Power iteration with two-sided bounds for hard-core bosons on a graph of five sites and five bonds

The bonds ⟨ij⟩ are 1–2, 2–3, 2–4, 3–4, 4–5. N bosons, at most one to a site, have H = Σ [V nᵢnⱼ − t(bᵢ†bⱼ + bⱼ†bᵢ)]. Enclose the lowest eigenvalue E₀ for
  (a) N = 2; t = 1; V = 1
  (b) N = 2; t = 1; V = −2
  (c) N = 2; t = 1; V = 2

Bounds are rounded outwards (lower ones down, upper ones up). Percentages come from the rounded numbers as printed.

(a) No off-diagonal element is positive, so by Perron–Frobenius some ground state is nonnegative and has every symmetry. Up to the site permutation (1 5)(2 4), the amplitudes (with their weights) are ψ₁ on 11000 (2), ψ₂ on 10100 (2), ψ₃ on 10010 (2), ψ₄ on 10001 (1), ψ₅ on 01100 (2), ψ₆ on 01010 (1). The weight w counts the configurations that share an amplitude. H is symmetric for the squared norm Σ wψ², and ⟨H⟩ = Σ wψ(Hψ)/Σ wψ². On the amplitudes, H acts as
  (Hψ)₁ = ψ₁ − ψ₂ − ψ₃
  (Hψ)₂ = −ψ₁ − ψ₃ − ψ₅
  (Hψ)₃ = −ψ₁ − ψ₂ − ψ₄ − ψ₆
  (Hψ)₄ = −2ψ₃
  (Hψ)₅ = −ψ₂ − ψ₆
  (Hψ)₆ = −2ψ₃ − 2ψ₅ + ψ₆

For any positive ψ, E₀ lies between the least and the greatest ratio Hψ/ψ (Collatz–Wielandt), taken entry by entry. A well-chosen constant minus H amplifies the ground state. Apply 1 − H repeatedly, removing common factors. Each row gives valid bounds, rounded outwards, with the first entry that sets each, and the best are kept:
ψ | Hψ | least ratio | greatest ratio
(1, 1, 1, 1, 1, 1) | (−1, −3, −4, −2, −2, −3) | −4.0000 (ψ₃) | −1.0000 (ψ₁)
(2, 4, 5, 3, 3, 4) | (−7, −10, −13, −10, −8, −12) | −3.5000 (ψ₁) | −2.5000 (ψ₂)
(9, 14, 18, 13, 11, 16) | (−23, −38, −52, −36, −30, −42) | −2.8889 (ψ₃) | −2.5555 (ψ₁)
(32, 52, 70, 49, 41, 58) | (−90, −143, −191, −140, −110, −164) | −2.8572 (ψ₄) | −2.6829 (ψ₅)
(122, 195, 261, 189, 151, 222) | (−334, −534, −728, −522, −417, −602) | −2.7893 (ψ₃) | −2.7117 (ψ₆)
The last ψ has ⟨H⟩ = −1028008/372667 ≤ −2.7585.

Hence −2.7893 ≤ E₀ ≤ −2.7585, a gap of 1.1% of the trial energy's depth below the best unsymmetrized configuration (at 0). Numerically (uncertified) E₀ ≈ −2.7587, so the lower bound has over 99% of the slack.

(b) Now
  (Hψ)₁ = −2ψ₁ − ψ₂ − ψ₃
  (Hψ)₂ = −ψ₁ − ψ₃ − ψ₅
  (Hψ)₃ = −ψ₁ − ψ₂ − ψ₄ − ψ₆
  (Hψ)₄ = −2ψ₃
  (Hψ)₅ = −ψ₂ − 3ψ₅ − ψ₆
  (Hψ)₆ = −2ψ₃ − 2ψ₅ − 2ψ₆

Apply −H repeatedly:
ψ | Hψ | least ratio | greatest ratio
(1, 1, 1, 1, 1, 1) | (−4, −3, −4, −2, −5, −6) | −6.0000 (ψ₆) | −2.0000 (ψ₄)
(4, 3, 4, 2, 5, 6) | (−15, −13, −15, −8, −24, −30) | −5.0000 (ψ₆) | −3.7500 (ψ₁)
(15, 13, 15, 8, 24, 30) | (−58, −54, −66, −30, −115, −138) | −4.7917 (ψ₅) | −3.7500 (ψ₄)
(58, 54, 66, 30, 115, 138) | (−236, −239, −280, −132, −537, −638) | −4.6696 (ψ₅) | −4.0689 (ψ₁)
(236, 239, 280, 132, 537, 638) | (−991, −1053, −1245, −560, −2488, −2910) | −4.6332 (ψ₅) | −4.1991 (ψ₁)
The last ψ has ⟨H⟩ = −6270898/1383640 ≤ −4.5321.

Hence −4.6332 ≤ E₀ ≤ −4.5321, a gap of 4.0% of the trial energy's depth below the best unsymmetrized configuration (at −2). Numerically E₀ ≈ −4.5418, so the lower bound has 90% of the slack.

(c) Now
  (Hψ)₁ = 2ψ₁ − ψ₂ − ψ₃
  (Hψ)₂ = −ψ₁ − ψ₃ − ψ₅
  (Hψ)₃ = −ψ₁ − ψ₂ − ψ₄ − ψ₆
  (Hψ)₄ = −2ψ₃
  (Hψ)₅ = −ψ₂ + ψ₅ − ψ₆
  (Hψ)₆ = −2ψ₃ − 2ψ₅ + 2ψ₆

Apply 2 − H repeatedly:
ψ | Hψ | least ratio | greatest ratio
(1, 1, 1, 1, 1, 1) | (0, −3, −4, −2, −1, −2) | −4.0000 (ψ₃) | 0.0000 (ψ₁)
(2, 5, 6, 4, 3, 4) | (−7, −11, −15, −12, −6, −10) | −3.5000 (ψ₁) | −2.0000 (ψ₅)
(11, 21, 27, 20, 12, 18) | (−26, −50, −70, −54, −27, −42) | −2.7000 (ψ₄) | −2.2500 (ψ₅)
(48, 92, 124, 94, 51, 78) | (−120, −223, −312, −248, −119, −194) | −2.6383 (ψ₄) | −2.3333 (ψ₅)
(216, 407, 560, 436, 221, 350) | (−535, −997, −1409, −1120, −536, −862) | −2.5689 (ψ₄) | −2.4253 (ψ₅)
The last ψ has ⟨H⟩ = −3647690/1462088 ≤ −2.4948.

Hence −2.5689 ≤ E₀ ≤ −2.4948, a gap of 3.0% of the trial energy's depth below the best unsymmetrized configuration (at 0). Numerically E₀ ≈ −2.4958, so the lower bound has 99% of the slack.